Gap of an XYZ ferromagnet at its factorizing field on the martini lattice

Spins ½ sit on the martini lattice, a honeycomb with every second site replaced by a triangle (each triangle site has 2 triangle bonds and 1 linking bond; each lone site has 3 linking bonds). H sums a term h over the bonds: P + (1/2)Q on triangle bonds and 2P + Q on linking bonds, where P projects on 3|↑↑⟩ − 4|↓↓⟩ and Q on the singlet. Bound the least nonzero level Δ in the limit of large tori.

All bounds are rounded outwards (lower ones down, upper ones up). The percentage width comes from the printed bounds.

In Pauli matrices, h = 3/8 − (73/200)XX′ + (23/200)YY′ + (1/8)ZZ′ − (7/100)(Z + Z′) on triangle bonds and h = 3/4 − (73/100)XX′ + (23/100)YY′ + (1/4)ZZ′ − (7/50)(Z + Z′) on linking bonds. The two uniform products of |↑⟩ ± (√3/2)|↓⟩ have zero energy, and overlap by 1/7 per site.

Upper bounds. Call one ground state's spin 0 and the orthogonal spin 1. Then h on triangle bonds gives 01 the energy 73/100 and 11 the energy 1/25, with amplitude 23/100 for 01 ↔ 10 and −2√3/25 for 01 ↔ 11; h on linking bonds gives 01 the energy 73/50 and 11 the energy 2/25, with amplitude 23/50 for 01 ↔ 10 and −4√3/25 for 01 ↔ 11. Waves of a few flips become orthogonal to both ground states on large tori. One flip spread evenly over all sites costs 3/2 × 24/25 + 3/2 × 48/25 = 108/25. The normalized uniform waves of one flip on triangle sites, one flip on lone sites, two on triangle bonds and two on linking bonds have the matrix [[169/50,23√3/50,−4√3/25,−4√3/25], [23√3/50,219/50,0,−12/25], [−4√3/25,0,122/25,0], [−4√3/25,−12/25,0,223/50]], whose lowest level gives Δ ≤ 2.91. The best one-flip Bloch wave found gives Δ ≤ 2.38. Bloch waves of all configurations within 1, 2 moves of one flip (10, 29 per cell, 0.05 s) give 2.37, 2.36, and 99.1% of the best one's weight is on single flips. Allowing up to 5 moves gains nothing in the first 3 digits.

Lower bounds come from H² ≥ γH. In H², products of disjoint bonds are ≥ 0, and adjacent ones obey {h,h′} ≥ −c(h + h′), with c set by the worse parity sector of three spins:
linking then linking, on ↓↑↑, ↑↓↑, ↑↑↓, ↓↓↓: h + h′ = [[61,−25,0,−48], [−25,50,−25,0], [0,−25,61,−48], [−48,0,−48,128]]/50, {h,h′} = [[1800,−1525,2929,−4272], [−1525,1250,−1525,2400], [2929,−1525,1800,−4272], [−4272,2400,−4272,8192]]/2500, c = 0.3702 ≤ 0.371
linking then triangle, on ↓↑↑, ↑↓↑, ↑↑↓, ↓↓↓: h + h′ = [[86,−50,0,−48], [−50,75,−25,0], [0,−25,97,−96], [−48,0,−96,192]]/100, {h,h′} = [[1800,−1525,2929,−4272], [−1525,1250,−1525,2400], [2929,−1525,1800,−4272], [−4272,2400,−4272,8192]]/5000, c = 0.2653 ≤ 0.266
triangle then triangle, on ↓↑↑, ↑↓↑, ↑↑↓, ↓↓↓: h + h′ = [[61,−25,0,−48], [−25,50,−25,0], [0,−25,61,−48], [−48,0,−48,128]]/100, {h,h′} = [[1800,−1525,2929,−4272], [−1525,1250,−1525,2400], [2929,−1525,1800,−4272], [−4272,2400,−4272,8192]]/10000, c = 0.1851 ≤ 0.186
Also (1/2)h ≤ h² ≤ h on triangle bonds and h ≤ h² ≤ 2h on linking bonds. So the weakest bonds, the triangle ones, are left with γ = 1/2 − 2 × 0.266 − 2 × 0.186 ≈ −0.40, which proves nothing.

Knabe's argument squares the star of bonds at each site, which counts each adjacent pair once and each h² twice. The star of 3 at triangle sites has gap ≥ 0.657 and the star of 3 at lone sites has gap ≥ 1.21 (a root of 625x³ − 6250x² + 18554x − 14412). Then the weakest bonds, the linking ones, are left with γ = 0.657 + 1.21 − 2 ≈ −0.13, which proves nothing.
The triangles of bonds have gap 111/100. Square each instead, correct the count of h², and pay c for the adjacent pairs left over. Then the weakest bonds, the linking ones, are left with γ = 1 − 2 × 0.266 − 2 × 0.371 ≈ −0.27, which proves nothing.

A semidefinite program instead splits H² − γH, sharing out its nearby products and each P and Q among clusters so that every cluster's operator is ≥ 0:
clusters added | shapes so far | unknown weights | Δ ≥ | seconds
three connected sites | 3 | 8 | 0.519 | 0.03
a site with its neighbours and all their mutual bonds | 5 | 21 | 1.06 | 0.06
all connected sets of 4 | 7 | 36 | 1.06 | 0.08
all connected sets of 5 | 12 | 95 | 1.15 | 0.2
Without the products of disjoint bonds, the last row would give 1.04.

So 1.15 ≤ Δ ≤ 2.36, a width of 51% of the upper bound.